Magnetization steps of spins 3/2 on a sawtooth ring of 4 triangles

All 8 sites have spin s = 3/2. H = Σ J Sᵢ·Sⱼ over 12 bonds:
J = 1 on 1–2, 1–3, 1–7, 1–8, 2–3, 3–4, 3–5, 4–5, 5–6, 5–7, 6–7, 7–8
Bound the lowest energy E(S) of each total spin. With M the total Sᶻ, which M are provably the ground state's in H − hM?

Bounds on E(S) are rounded outwards (lower ones down, upper ones up). Gaps, steps and percentages come from the printed numbers.

The polarized state has E(12) = 12×2.25 = 27. A magnon Σ uᵢS⁻ᵢ lowers this by ε if εuᵢ = Σⱼ J sⱼ(uᵢ − uⱼ). Here Σⱼ J sⱼ is 6 on {1,3,5,7} and 3 on {2,4,6,8}, which leads to ε(ε − 3)(ε − 6)(ε − 9)(ε² − 9ε + 27/2)² = 0. The largest ε is 9. With each spin split into 2s spins 1/2, magnons are bosons whose hard cores and SᶻSᶻ repulsion (J > 0) only raise the energy, so E(12 − k) ≥ 27 − 9k, and ε is the saturation field. A mode with this ε has u = 1 on {1,5} and −1 on {3,7}, and 0 elsewhere.

For S = 6, split H − 3M into solvable pieces, whose minima add up to a lower bound. S(A) sums the spins on the sites A. M′ is a piece's own M:
  0.5 S(1,2,3)² − 1.5M′ is least at spin 1/2: 0.5×0.75 − 1.5×(1/2) = −0.375; likewise S(1,7,8)², S(3,4,5)² and S(5,6,7)²
The pieces' fields total 2×1.5 = 3 on 1, 3, 5, 7; 1.5 on 2, 4, 6, 8. The field missing on single spins costs at most 4×1.5×(3/2) = 9. Subtract the squares' s(s+1) terms, 22.5. The sum is −4×0.375 − 9 − 22.5 = −33, so at M = S, E(S) ≥ −33 + 3S.

A moment bound minimizes ⟨H⟩ requiring only ⟨O†O⟩ ≥ 0 for spin polynomials O of a given degree (at degree 3, scalars and vectors on connected sites), and that S² acts as S(S+1) in the moments used. From degree 2 it also uses two facts about a sector's lowest state: ⟨[H, Sᵢ·Sⱼ×Sₖ]⟩ = 0, and ⟨[O, [H, O]]⟩ ≥ 0 for O = Σ c Sᵢ·Sⱼ. At S = 6 the sizes are 6 (<0.1 s), 71 (0.1 s) and 309 (0.2 s) moments. Certified bounds on E(S), with the pieces retuned for each S:
S | multiplets | magnons ≥ | pieces ≥ | degree 1 ≥ | degree 2 ≥ | degree 3 ≥ | trial ≤
11 | 7 | 18.000 | 18.000 | 6.502 | 17.923 | 17.999 | 18.000
10 | 28 | 9.000 | 9.000 | −0.621 | 9.832 | 9.972 | 9.975
9 | 84 | 0.000 | 2.000 | −6.743 | 2.725 | 2.913 | 2.922
8 | 202 | −9.000 | −5.000 | −11.864 | −3.403 | −3.181 | −3.164
7 | 406 | −18.000 | −10.000 | −15.983 | −8.558 | −8.337 | −8.299
6 | 700 | −27.000 | −15.000 | −19.100 | −12.735 | −12.589 | −12.547
5 | 1044 | −36.000 | −18.000 | −21.214 | −15.631 | −15.281 | −15.113
4 | 1351 | −45.000 | −21.000 | −22.321 | −17.504 | −17.119 | −16.980
3 | 1505 | −54.000 | −21.000 | −22.501 | −18.595 | −18.178 | −17.873
2 | 1400 | −63.000 | −21.000 | −22.501 | −19.110 | −18.621 | −18.316
1 | 1000 | −72.000 | −21.000 | −22.501 | −19.197 | −18.709 | −18.173
0 | 364 | −81.000 | −21.000 | −22.501 | −19.052 | −18.617 | −18.205

Relative to the spectrum's width, about 27 + 18.316 = 45.316, the worst gaps to the trial energies are 139% for magnons (at S = 0), 8.9% for pieces (at S = 4), 25% for degree 1 (at S = 11), 2.3% for degree 2 (at S = 1) and 1.2% for degree 3 (at S = 1).

M = S is lowest wherever its trial energy − hS is below the lower bound − hS′ of every other spin S′. That proves these steps below saturation:
  M = 3 between h = −17.873 + 18.621 = 0.748 and −17.119 + 17.873 = 0.754
  M = 4 between h = −16.98 + 18.178 = 1.198 and −15.281 + 16.98 = 1.699
  M = 5 between h = −15.113 + 17.119 = 2.006 and −12.589 + 15.113 = 2.524
  M = 6 between h = −12.547 + 15.281 = 2.734 and −8.337 + 12.547 = 4.21
  M = 7 between h = −8.299 + 12.589 = 4.29 and −3.181 + 8.299 = 5.118
  M = 8 between h = −3.164 + 8.337 = 5.173 and 2.913 + 3.164 = 6.077
  M = 9 between h = 2.922 + 3.181 = 6.103 and 9.972 − 2.922 = 7.05
  M = 10 between h = 9.975 − 2.913 = 7.062 and 18 − 9.975 = 8.025
  M = 11 between h = 18 − 9.972 = 8.028 and 27 − 18 = 9
The widest of these, at 1/2 of the full M, spans 16% of the saturation field. The table leaves M = 0, 1 and 2 undecided.